A Delsarte–Yudin test of a cyclic code of length 21 and dimension 10 over GF(2) as a ground state of 1/r³ on S²⁰

N = 1024 classical particles lie on the unit sphere in ℝ²¹, and r is the chord between two. The energy E sums 1/r³ over all 523776 pairs, and E₀ is its minimum. The candidate is the sequences of length 21 over GF(2) that obey the linear recurrence with characteristic polynomial z¹⁰ + z⁸ + z⁶ + z⁴ + z³ + 1, with each symbol replaced by ±1 and the whole vector normalized.

Bounds are rounded outwards (lower ones down, upper ones up). Unlike other decimals, differences from a bound (also as percentages) use its printed value, and shares of the slack are rounded so that they add up.

Words that differ in w places have the inner product 1 − (2/21)w. The code is linear, and listing it gives each word's partners as 21 at w = 5, 210 at w = 8, 280 at w = 9, 280 at w = 12, 210 at w = 13, 21 at w = 16, 1 at w = 21.

With t = x·y = 1 − r²/2, a pair has f(t) = 1/(2 − 2t)^(3/2). The zonal polynomials of S²⁰ are P₁ = t, P₂ = (21t² − 1)/20, P₃ = (23t³ − 3t)/20, P₄ = (575t⁴ − 138t² + 3)/440, P₅ = (135t⁵ − 50t³ + 3t)/88, P₆ = (1305t⁶ − 675t⁴ + 75t² − 1)/704, … Decimals are calculated from unrounded values, and then rounded.
t | partners n | f | P₂ | P₃ | P₄ | P₅
−1 | 1 | 0.125 | 1 | −1 | 1 | −1
−11/21 | 21 | 0.1879572 | 5/21 | −803/9261 | 40955/2139291 | 1501/453789
−5/21 | 210 | 0.2566398 | 1/105 | 187/9261 | −0.0067620 | −8095/4991679
−1/7 | 280 | 0.289379 | −1/35 | 31/1715 | 127/132055 | −611/184877
1/7 | 280 | 0.4455282 | −1/35 | −31/1715 | 127/132055 | 611/184877
5/21 | 210 | 0.5316233 | 1/105 | −187/9261 | −0.0067620 | 8095/4991679
11/21 | 21 | 1.07593 | 5/21 | 803/9261 | 40955/2139291 | −1501/453789
So E/N = ½ Σ n f = 198.9879. The candidate's structure factors S_k = 1 + Σ n P_k are S₁ = 0, S₂ = 0, S₃ = 0, S₄ = 51200/101871, S₅ = 0, S₆ = 2.7395, so it's a 3-design. Any configuration's S_k are sums of squares, and for h = Σ c_k P_k,
2E/N = 1024c₀ − h(1) + Σ n (f − h) + Σ_(k≥1) c_k S_k.
A bound needs h ≤ f and c₁, c₂, … ≥ 0.

In an ideal 5-design, the 1023 partners would have Σt = −1, Σt² = 1003/21, Σt³ = −1, Σt⁴ = 863/161, Σt⁵ = −1. Gauss quadrature puts them at the roots of 8878t³ + 2415t² − 948t − 105, that is at −0.4507, −0.0956, 0.2743, with weights 81.95, 600.65, 340.4. Let h touch f nearby. The divided differences of f at −3/7, −3/7, −1/7, −1/7, 2/7, 2/7 are
order 0: 0.2070628, 0.2070628, 0.289379, 0.289379, 0.585662, 0.585662
order 1: 0.2174159, 0.2881069, 0.37981, 0.6913269, 1.22989
order 2: 0.2474184, 0.3209609, 0.7268728, 1.256648
order 3: 0.2573986, 0.5682768, 1.236141
order 4: 0.4352294, 0.9350106
order 5: 0.6996937
Newton's products expand as
t + 3/7 = 3/7 + P₁
(t + 3/7)² = 34/147 + (6/7) P₁ + (20/21) P₂
(t + 3/7)²(t + 1/7) = 76/1029 + (492/1127) P₁ + (20/21) P₂ + (20/23) P₃
(t + 3/7)²(t + 1/7)² = 5192/165669 + (1728/7889) P₁ + (3376/5145) P₂ + (160/161) P₃ + (88/115) P₄
(t + 3/7)²(t + 1/7)²(t − 2/7) = 1712/1159683 + (7128/276115) P₁ + (5056/36015) P₂ + (13040/30429) P₃ + (528/805) P₄ + (88/135) P₅
So h = 0.3911509 + 0.6552532 P₁ + 0.8645902 P₂ + 0.9561967 P₃ + 0.7919746 P₄ + 0.4560966 P₅. The slack f − h = (t + 3/7)²(t + 1/7)²(t − 2/7)² f⁽⁶⁾(ξ)/720 is nonnegative, like every derivative of f. Hence E₀/N ≥ (1024c₀ − h(1))/2 ≈ (1024 × 0.3911509 − 4.115262)/2, and
198.211 ≤ E₀/N ≤ 198.988.

These bounds differ by 0.777, which is 45% of the 1.73 saved over random positions. Of the slack, 9.3% comes from t = −1, 0.6% from t = −11/21, 0.8% from t = −5/21, 8.8% from t = 1/7, 2.0% from t = 5/21, 52.9% from t = 11/21 and 25.6% from S₄.

Lower degrees give 180 (degree 1, contacts at −0.001), 188 (degree 2, contacts at −1, 0.046), 197.0 (degree 3, contacts at −0.226, 0.206) and 197.7 (degree 4, contacts at −1, −0.185, 0.235).